Ternary alloy on the ruby lattice: how to share the energy among clusters

The infinite ruby lattice has sites (−1,−1), (2,−1), (1,1), (3,1), (−1,2), (1,3), repeated with periods (5,0) and (0,5), with metric R² = x² + xy + y². Each site holds an atom X, Y or Z. An X or Y has the energy −μ, and a pair of them has V, labelled by its symmetry class and species. Z has no energy.

class | R² | example | pairs per site
1 | 3 | (2,−1) to (1,1) | 1
2 | 4 | (1,1) to (3,1) | 1

Bound the ground-state energy per site, E₀, for (V₁_XX, V₁_YY, V₁_XY, V₂_XX, V₂_YY, V₂_XY, μ_X, μ_Y) = (4, 1, 1, 2, 3, 1, 5, 3), (3, 2, 1, 1, 2, 1, 3, 4) and (10, 11, 4, 5, −4, 7, 15, 13).

With θ and P the fractions of sites and of ordered pairs that hold those species, the energy per site is E = V₁_XX P₁_XX + V₁_YY P₁_YY + 2V₁_XY P₁_XY + V₂_XX P₂_XX + V₂_YY P₂_YY + 2V₂_XY P₂_XY − μ_X θ_X − μ_Y θ_Y. If a cluster's energy ε averages to E over its symmetry images, then E₀ ≥ min ε. Equal shares divide each coefficient by the number of such terms in the cluster. Optimized shares, from a linear program, move weight between terms that are congruent under the lattice's symmetries. Consistent marginals also allow differences of congruent products that are not in H, which average to zero too. Every bound is checked exactly on all states. The clusters need not be nested, and a site's letter also stands for its value.

sites | cluster | terms in θ_X, θ_Y, P₁_XX, P₁_YY, P₁_XY, P₂_XX, P₂_YY, P₂_XY | states up to symmetry
4 | a (2,−1), b (4,−1), c (1,1), d (3,1) | 4, 4, 2, 2, 4, 2, 2, 4 | 27
6 | a (1,1), b (3,1), c (4,2), d (1,3), e (2,4), f (4,4) | 6, 6, 2, 2, 4, 6, 6, 12 | 216
7 | a (2,−1), b (4,−1), c (1,1), d (3,1), e (−1,2), f (1,3), g (−1,4) | 7, 7, 4, 4, 8, 5, 5, 10 | 1134

The 4-site cluster can be checked by hand. The table below lists its states up to symmetry, with their sums of the terms in θ_X, θ_Y, P₁_XX, P₁_YY, P₁_XY, P₂_XX, P₂_YY, P₂_XY, and their energies.
For (4, 1, 1, 2, 3, 1, 5, 3), equal shares for (θ_X, θ_Y, P₁_XX, P₁_YY, P₁_XY, P₂_XX, P₂_YY, P₂_XY) are (−5/4, −3/4, 2, 1/2, 1/2, 1, 3/2, 1/2), which gives ε₁ ≥ −5/2.
For (3, 2, 1, 1, 2, 1, 3, 4), equal shares are (−3/4, −1, 3/2, 1, 1/2, 1/2, 1, 1/2), which gives ε₂ ≥ −2.
For (10, 11, 4, 5, −4, 7, 15, 13), equal shares are (−15/4, −13/4, 5, 11/2, 2, 5/2, −2, 7/2), which gives ε₃ ≥ −41/4.

abcd | sums of its terms | 4ε₁ | 4ε₂ | 4ε₃
ZZZZ | 0, 0, 0, 0, 0, 0, 0, 0 | 0 | 0 | 0
ZZZX | 1, 0, 0, 0, 0, 0, 0, 0 | −5 | −3 | −15
ZZZY | 0, 1, 0, 0, 0, 0, 0, 0 | −3 | −4 | −13
ZZXX | 2, 0, 0, 0, 0, 1, 0, 0 | −6 | −4 | −20
ZZXY | 1, 1, 0, 0, 0, 0, 0, 1 | −6 | −5 | −14
ZZYY | 0, 2, 0, 0, 0, 0, 1, 0 | 0 | −4 | −34
ZXZX | 2, 0, 1, 0, 0, 0, 0, 0 | −2 | 0 | −10
ZXZY | 1, 1, 0, 0, 1, 0, 0, 0 | −6 | −5 | −20
ZXXZ | 2, 0, 0, 0, 0, 0, 0, 0 | −10 | −6 | −30
ZXXX | 3, 0, 1, 0, 0, 1, 0, 0 | −3 | −1 | −15
ZXXY | 2, 1, 0, 0, 1, 0, 0, 1 | −9 | −6 | −21
ZXYZ | 1, 1, 0, 0, 0, 0, 0, 0 | −8 | −7 | −28
ZXYX | 2, 1, 1, 0, 0, 0, 0, 1 | −3 | −2 | −9
ZXYY | 1, 2, 0, 0, 1, 0, 1, 0 | −3 | −5 | −41
ZYZY | 0, 2, 0, 1, 0, 0, 0, 0 | −4 | −4 | −4
ZYXX | 2, 1, 0, 0, 1, 1, 0, 0 | −7 | −6 | −25
ZYXY | 1, 2, 0, 1, 0, 0, 0, 1 | −7 | −5 | −5
ZYYZ | 0, 2, 0, 0, 0, 0, 0, 0 | −6 | −8 | −26
ZYYX | 1, 2, 0, 0, 1, 0, 0, 1 | −7 | −7 | −19
ZYYY | 0, 3, 0, 1, 0, 0, 1, 0 | −1 | −4 | −25
XXXX | 4, 0, 2, 0, 0, 2, 0, 0 | 4 | 4 | 0
XXXY | 3, 1, 1, 0, 1, 1, 0, 1 | −2 | −1 | −6
XXYY | 2, 2, 0, 0, 2, 1, 1, 0 | −2 | −4 | −38
XYXY | 2, 2, 1, 1, 0, 0, 0, 2 | −2 | 0 | 14
XYYX | 2, 2, 0, 0, 2, 0, 0, 2 | −8 | −6 | −12
XYYY | 1, 3, 0, 1, 1, 0, 1, 1 | −2 | −3 | −18
YYYY | 0, 4, 0, 2, 0, 0, 2, 0 | 4 | 0 | −24

For (4, 1, 1, 2, 3, 1, 5, 3), take species X where y ≡ 1, 4, 7, 8 mod 10; otherwise species Z (12-site cell). Its moments (θ_X, θ_Y, P₁_XX, P₁_YY, P₁_XY, P₂_XX, P₂_YY, P₂_XY) are (1/2, 0, 0, 0, 0, 1/6, 0, 0), so E₀ ≤ −13/6. The table gives a lowest state of each cluster under equal shares, and its lower bounds. Gaps, in brackets, are relative to the ordering energy (a uniformly random configuration’s energy minus this one’s), −10/9 + 13/6 = 19/18. Consistent marginals gain nothing over optimized shares on these clusters. An entry “same” repeats the bound to its left.

sites | lowest state | equal | optimized
4 | ZXXZ | −5/2 (32%) | same
6 | XZXXZX | −8/3 (47%) | −13/6
7 | XZZXXZX | −86/35 (28%) | −13/6

So E₀ = −13/6. On 6 sites equal shares pick XZXXZX, which, averaged over the cluster's symmetries, gives ⟨bˣ⟩ = 1/2 but ⟨aˣ⟩ = 1 (aˣ is 1 if a holds X, and otherwise 0), although these are congruent.

For (3, 2, 1, 1, 2, 1, 3, 4), take species Y at (−1,2), (1,3); species X at (−1,−1), (1,1); otherwise species Z, with periods (5,0), (0,5) (6-site cell). Its moments are (1/3, 1/3, 0, 0, 1/6, 0, 0, 1/6), so E₀ ≤ −5/3. Gaps, in brackets, are relative to the ordering energy, −1 + 5/3 = 2/3. Consistent marginals gain nothing over optimized shares on these clusters.

sites | lowest state | equal | optimized
4 | ZYYZ | −2 (50%) | same
6 | XZXYZY | −2 (50%) | −5/3
7 | XYZZYYZ | −68/35 (41%) | −5/3

So E₀ = −5/3. On 6 sites equal shares pick XZXYZY, which gives ⟨bʸ⟩ = 1/4 but ⟨aʸ⟩ = 1/2.

For (10, 11, 4, 5, −4, 7, 15, 13), take species Z where y ≡ 2 mod 5; species X for 4; otherwise species Y (6-site cell). Its moments are (1/3, 1/2, 0, 0, 1/3, 1/6, 1/2, 0), so E₀ ≤ −10. Gaps, in brackets, are relative to the ordering energy, −40/9 + 10 = 50/9. Consistent marginals gain nothing over optimized shares on these clusters.

sites | lowest state | equal | optimized
4 | ZXYY | −41/4 (4.5%) | same
6 | XZYZYY | −11 (18%) | −10
7 | XXYYXYX | −369/35 (9.8%) | −10

So E₀ = −10.

The linear programs for the two largest clusters took 0.09 s on 6 sites and 0.5 s on 7 sites.